Is there a gap in a four-state chain with the moves 11 ↔ 20 and 13 ↔ 22?

Each site of an infinite chain has the states |0⟩, |1⟩, |2⟩, |3⟩, and H = Σhᵢ, where hᵢ acts on 2 consecutive sites as P₁ + P₂, with orthogonal projectors on
P₁: 3|11⟩ − 2|20⟩
P₂: 2|13⟩ − |22⟩
Bound Δ, the infimum of the positive spectrum over all finite defects and domain walls between zero-energy states.

All bounds are rounded outwards (lower ones down, upper ones up). The percentage width comes from the printed bounds, as does the factor after “at least”, which is rounded down.

The moves conserve the count N(1) + 2N(2) + 3N(3). Up to period 3, the repeating patterns on which no term acts are 0, 3, 01, 03, 12, 23, 001, 003, 021, 023, 031, 033, 123 and 233.

Upper bounds. H maps a finite defect in such patterns only to other shapes and positions of it, and any positive level among these is at least Δ (z is the Bloch phase per step, tried at ±1). A search of thousands of defects for low levels gave these examples:
- …000 2 000… and …000 11 000… form a closed class, which stays in place. On it 13H = [[4,−6], [−6,9]]. Here there is 1 zero mode, and the next level is 1.
- …000 12 000…, …000 111 000… and …000 201 000… form a closed class, which stays in place. On it 13H = [[4,−6,0], [−6,18,−6], [0,−6,4]]. Here there is 1 zero mode, and the next level is 4/13.
- …1212 2 0303… and …2121 1 3030… form a closed class, which travels in steps of 2. On it 65H = [[33,−26−30z⁻¹], [−26−30z,97]]. At z = 1 the lowest level is (65 − 8√65)/65 ≤ 0.00772213.

On 3 sites, h₁+h₂ splits the strings on which it acts into connected classes:
011 020 (and 7 more with this spectrum): [[9,−6], [−6,4]]/13, eigenvalues 0, 1
111 120 201: [[18,−6,−6], [−6,4,0], [−6,0,4]]/13, eigenvalues 0, 4/13, 22/13
113 122 203: [[97,−26,−30], [−26,13,0], [−30,0,20]]/65, characteristic polynomial x(65x² − 130x + 29), eigenvalues 0, (65 − 6√65)/65, (65 + 6√65)/65
130 211 220: [[52,0,−26], [0,45,−30], [−26,−30,33]]/65, characteristic polynomial x(65x² − 130x + 61), eigenvalues 0, (65 − 2√65)/65, (65 + 2√65)/65
132 213 222: [[4,0,−2], [0,4,−2], [−2,−2,2]]/5, eigenvalues 0, 4/5, 6/5

Lower bounds. Let εₘ be the least nonzero level of m consecutive terms with open ends. Terms more than 1 apart commute, so their products are ≥ 0, and ‖h‖ ≤ 1. Squaring the block and adding its translates, as Knabe did, then gives Δ ≥ (mεₘ − 1)/(m − 1), which no length below makes positive. More flexibly, a semidefinite program makes Σᵢⱼhᵢhⱼ/(m − |i − j|) − γΣhᵢ/m + Y⊗1 − 1⊗Y ≥ 0 on the block, where Y acts on the excited states of m − 1 terms, within each class of strings that they connect. Over all translates Y cancels and only distant products are missing, so H² ≥ γH and Δ ≥ γ.
m | largest matrix | εₘ ≥ | in the class of | unknowns in Y | γ | seconds
2 | 3 | 0.2557 | 113 | 2 | fails (≈ −0.38) | 0.01
3 | 5 | 0.2155 | 1130 | 20 | 0.00772211 | 0.2
4 | 8 | 0.1214 | 11303 | – | not run | 0.05
5 | 13 | 0.1055 | 113030 | – | not run | 0.2

What mattered at m = 3. Each version of that inequality is limited by a worst block state (uncertified), whose products at distance 0, 1, … add up to about the best γ, in units of its energy. With Y = 0 it has 25, 50, 25% of its energy on successive terms (averaged over degenerate states), whereas Y forces equal shares.
version | % of its energy in the leading parts of h | products by distance | γ
Y = 0 | P₁: 50, P₂: 50 | 1.000, −1.177, ≈0 | none
no products beyond distance 1 | P₁: 100 | 1.000, −1.385 | none
full | P₁: 50, P₂: 50 | 1.0000, −0.9923, ≈0 | 0.00772211

So 0.00772211 ≤ Δ ≤ 0.00772213, a width of under 0.001% of the upper bound. The level ε₅ exceeds Δ by a factor of at least 13.